Two unequal rooms joined by one door

The hard box 0 < x < 6, 0 < y < 4 has a thin hard wall at x = 5, open for 1 < y < 2. Bound the lowest levels of the continuum −∇².

Bounds, including those on the lowest level's shift, are rounded outwards (lower ones down, upper ones up). Gaps, percentages and the shift come from the printed numbers.

Without the wall, the first levels are 13π²/144 = 0.8910 and 25π²/144 = 1.713. With the door shut, the first is 41π²/400 = 1.01163. At energy E, the mode sin qy with q = mπ/4 has κ = √(q² − E), and with unit value at the wall and zero at both ends, its slope drops there by D = κ(coth 5κ + coth κ).

Weinstein's method lowers the levels by relaxing ψ = 0 on the wall to the single condition ∫gψ dy = 0. Take g = 2 on (0, 0.75), 9 on (0.75, 1), 12 on (2, 2.25) and 3 on (2.25, 4), so that G = ∫g sin qy dy = [2 + 7 cos(3q/4) − 9 cos(q) + 12 cos(2q) − 9 cos(9q/4) − 3 cos(4q)]/q. At E = 0.994:

m | κ | D | G | G²/D ≤
1 | 0.614125i | −7.768 | 7.9095 | −8.053
2 | 1.214 | 2.663 | −1.277 | 0.613
3 | 2.1349 | 4.330 | 2.1213 | 1.040
4 | 2.9792 | 5.974 | 2.765 | 1.280
5 | 3.798 | 7.600 | 3.051 | 1.225
6 | 4.6057 | 9.212 | −3.400 | 1.255
7 | 5.407 | 10.81 | −2.561 | 0.607
8 | 6.204 | 12.41 | 0.318 | 0.009
9 | 6.998 | 14.00 | 1.606 | 0.185
10 | 7.790 | 15.58 | −1.270 | 0.104

The later terms add at most 1.529, for a total of at most −0.206. A negative total means that the constraint removes the one level below E, so λ₁ ≥ 0.994. From above, let ψ solve −∇²ψ = Eψ in each room. Across the door it is piecewise linear, with 0 at the ends and 1 at 1.5. Its transform is F = [−2 sin(q) + 4 sin(3q/2) − 2 sin(2q)]/q². At E = 1.01:

m | κ | D | F | F²D ≤
1 | 0.627016527i | −95.4489 | 0.456034 | −19.85
2 | 1.2072 | 2.652 | 0.336 | 0.30
3 | 2.131 | 4.323 | −0.170 | 0.13
4 | 2.977 | 5.969 | −0.4053 | 0.99
5 | 3.796 | 7.596 | −0.137 | 0.15
6 | 4.604 | 9.209 | 0.217 | 0.44
7 | 5.405 | 10.81 | 0.235 | 0.60
9 | 6.997 | 13.99 | −0.142 | 0.29
10 | 7.789 | 15.58 | −0.078 | 0.10
11 | 8.581 | 17.16 | 0.028 | 0.02

The modes that the table skips have F = 0. The later terms add at most 0.13, for a total of at most −16.7. This has the sign of ∫|∇ψ|² − Eψ², so λ₁ ≤ 1.01. With several functions of each kind the sums become matrices, whose negative eigenvalues count the levels. The first row below starts afresh, with a constant g on each piece of wall and a single hat function in each door, and later rows subdivide these, most finely near the wall's tips.

functions g, ψ | λ₁ | λ₂ | λ₃ | λ₄ | λ₁'s gap/shift | time
2, 1 | 0.983 to 1.002 | 2.057 to 2.153 | 2.839 to 2.857 | 3.63 to 3.98 | 140% | 80 ms
7, 3 | 0.9962 to 0.9998 | 2.126 to 2.143 | 2.851 to 2.855 | 3.896 to 3.950 | 27% | 0.1 s
13, 7 | 0.99761 to 0.99847 | 2.132 to 2.137 | 2.852 to 2.854 | 3.917 to 3.931 | 6.3% | 0.1 s
27, 17 | 0.998009 to 0.998077 | 2.134 to 2.136 | 2.853 to 2.854 | 3.923 to 3.925 | 0.50% | 0.3 s

The shift of λ₁ from the shut room is 0.01355 to 0.01363, and the table divides by the first. That is 11% of what removing the wall would give, with 25% of it open.